Cutting a C₂₃H₁₇ anion with four hexagons into fragments: lower bounds in the Hubbard model

The neutral parent is C₂₃H₁₇, with the SMILES [CH](c1cccc(-c2ccccc2)c1)c1cccc2ccccc12. Its 23 carbons, numbered in that order, have one π orbital each, and the 26 bonds are 1–2–…–12, 14–15–…–23, 1–14, 2–13, 6–13, 7–12, 14–23 and 18–23. The Hamiltonian is H = −t Σ hᵢⱼ + U Σ nᵢ↑nᵢ↓, where hᵢⱼ = Σσ (c†ᵢσ cⱼσ + h.c.) hops along a bond. Here t = 1 and U = 8, so energies are in units of t.

We bound E₀, the lowest energy of this finite lattice model with 24 π electrons, using interacting pieces of at most six atoms.

Bounds are rounded outwards (lower ones down, upper ones up). Gaps and percentages come from the printed numbers.

From above, the best determinant found, with Sᶻ = 1, gives 0.592 and a matrix-product state of bond dimension 300 gives E₀ ≤ −2.131, with a hopping energy of −17.2. For a lower bound, put xᵢ = nᵢ − 1 and qᵢ = xᵢ²/2. Since Σxᵢ = 1, the on-site terms equal 8Σqᵢ + 4, and any multiple μ(Σxᵢ − 1) can be subtracted. If H is cut into pieces, E₀ is at least the sum of their lowest eigenvalues, each taken over all electron numbers N and spins S (Anderson's bound).

Start with the bonds. Each term is shared equally among those of the 26 pieces that contain it. Here μ = 3.6, which leaves a constant of 7.6. Like pieces share a row.

piece | how many | N, S | energy ≥
−h₁₂ + 4q₁ + (8/3)q₂ − 1.8x₁ − 1.2x₂ | 12 | 2, 0 | −0.953
−h₃₄ + 4(q₃ + q₄) − 1.8(x₃ + x₄) | 11 | 2, 0 | −0.829
−h₆₇ + (8/3)(q₆ + q₇) − 1.2(x₆ + x₇) | 3 | 2, 0 | −1.071

So E₀ ≥ 7.6 − 12×0.953 − 11×0.829 − 3×1.071 = −16.168. The pieces' ground states disagree: ⟨q₃⟩ is 0.073 in {3, 4} but 0.094 in {2, 3} (the symmetry-averaged trial state has 0.056). Moving a little of a term to the piece where it contributes the higher energy raises the sum.

The next table tunes the shares, then adds a free-electron piece that spans the whole graph (its minimum is −Σ|one-electron levels|), and then lets overlapping pieces trade terms Sᵢ·Sⱼ, xᵢxⱼ and longer hops that cancel in the sum. Each entry has its own tuned μ. A linking piece is a bond that those rings miss, with its neighbours if that makes at most six.

pieces | how many | atoms in each | equal | tuned | free piece | trades | gap/hopping energy | seconds
bonds | 26 | 2 | −16.10 | −16.03 | −14.08 | −14.08 | 69% | 5.4
stars (an atom and its neighbours) | 23 | 3–4 | −6.89 | −5.26 | −5.26 | −5.13 | 17% | 11
connected triples | 35 | 3 | −8.13 | −6.89 | −6.89 | −6.86 | 27% | 18
hexagons with linking pieces | 7 | 5–6 | −4.44 | −3.64 | −3.64 | −3.49 | 7.9% | 35
connected sets of four | 53 | 4 | −7.65 | −4.70 | −4.70 | −4.47 | 14% | 110
bonds with all their neighbours | 26 | 4–6 | −6.22 | −4.26 | −4.26 | −4.04 | 11% | 77

For the hexagons with linking pieces, the three steps remove 35%, 0% and 6% of the equal shares' gap.

Here is a whole certificate on the hexagons with linking pieces, with the shares from the column “tuned” rounded. Here μ = 2.5, which leaves a constant of 6.5. A piece's slack is its mean in the trial state less its bound.

piece | copies | N, S | energy ≥ | slack
−0.7h₁₂ − 0.2h₁,₁₄ − 0.4h₂₃ − 0.6h₂,₁₃ + 4q₁ + 5q₂ + 1.4q₃ + 2.1q₁₃ + 0.6q₁₄ − 1.2x₁ − 1.3x₂ − 0.5x₃ − 0.7x₁₃ − 0.2x₁₄ | 1 | 5, 1/2 | −0.744 | 0.190
−0.3h₁₂ − 0.8h₁,₁₄ − 0.4h₁₄,₁₅ − 0.6h₁₄,₂₃ + 4q₁ + 0.7q₂ + 5.2q₁₄ + q₁₅ + 1.6q₂₃ − 1.3x₁ − 0.3x₂ − 1.4x₁₄ − 0.4(x₁₅ + x₂₃) | 1 | 6, 0 | −0.962 | 0.252
−0.6h₂₃ − 0.4(h₂,₁₃ + h₆,₁₃) − (h₃₄ + h₄₅) − 0.5h₅₆ + 2.3q₂ + 6.6(q₃ + q₅) + 8q₄ + 2.2q₆ + 3.8q₁₃ − 0.9x₂ − 2(x₃ + x₅) − 2.5x₄ − 0.8x₆ − 1.1x₁₃ | 1 | 7, 1/2 | −1.451 | 0.131
−0.5h₅₆ − h₆₇ − 0.6h₆,₁₃ − 0.4(h₇₈ + h₇,₁₂) + 1.4q₅ + 5.8q₆ + 5.1q₇ + 1.2(q₈ + q₁₂) + 2.1q₁₃ − 0.5x₅ − 1.7x₆ − 1.4x₇ − 0.4(x₈ + x₁₂) − 0.7x₁₃ | 1 | 7, 1/2 | −1.218 | 0.337
−0.6(h₇₈ + h₇,₁₂) − (h₈₉ + h₉,₁₀ + h₁₀,₁₁ + h₁₁,₁₂) + 2.9q₇ + 6.8(q₈ + q₁₂) + 8(q₉ + q₁₀ + q₁₁) − 1.1x₇ − 2.1(x₈ + x₁₂) − 2.5(x₉ + x₁₀ + x₁₁) | 1 | 7, 1/2 | −1.857 | 0.084
−0.6h₁₄,₁₅ − 0.4(h₁₄,₂₃ + h₁₈,₂₃) − (h₁₅,₁₆ + h₁₆,₁₇ + h₁₇,₁₈) + 2.2q₁₄ + 7q₁₅ + 8(q₁₆ + q₁₇) + 4q₁₈ + 2.4q₂₃ − 0.9x₁₄ − 2.1x₁₅ − 2.5(x₁₆ + x₁₇) − 1.1x₁₈ − 0.6x₂₃ | 1 | 6, 0 | −1.771 | 0.315
−(h₁₈,₁₉ + h₁₉,₂₀ + h₂₀,₂₁ + h₂₁,₂₂ + h₂₂,₂₃) − 0.6h₁₈,₂₃ + 4(q₁₈ + q₂₃) + 8(q₁₉ + q₂₀ + q₂₁ + q₂₂) − 1.4x₁₈ − 2.5(x₁₉ + x₂₀ + x₂₁ + x₂₂) − 1.5x₂₃ | 1 | 7, 1/2 | −2.241 | 0.304

So E₀ ≥ 6.5 − 0.744 − 0.962 − 1.451 − 1.218 − 1.857 − 1.771 − 2.241 = −3.744. The slacks add up to 1.613, which is this certificate's gap, and 21% of that lies in the piece on {5, 6, 7, 8, 12, 13}. The best entry in the table of all the cuts gives −3.49 ≤ E₀ ≤ −2.131.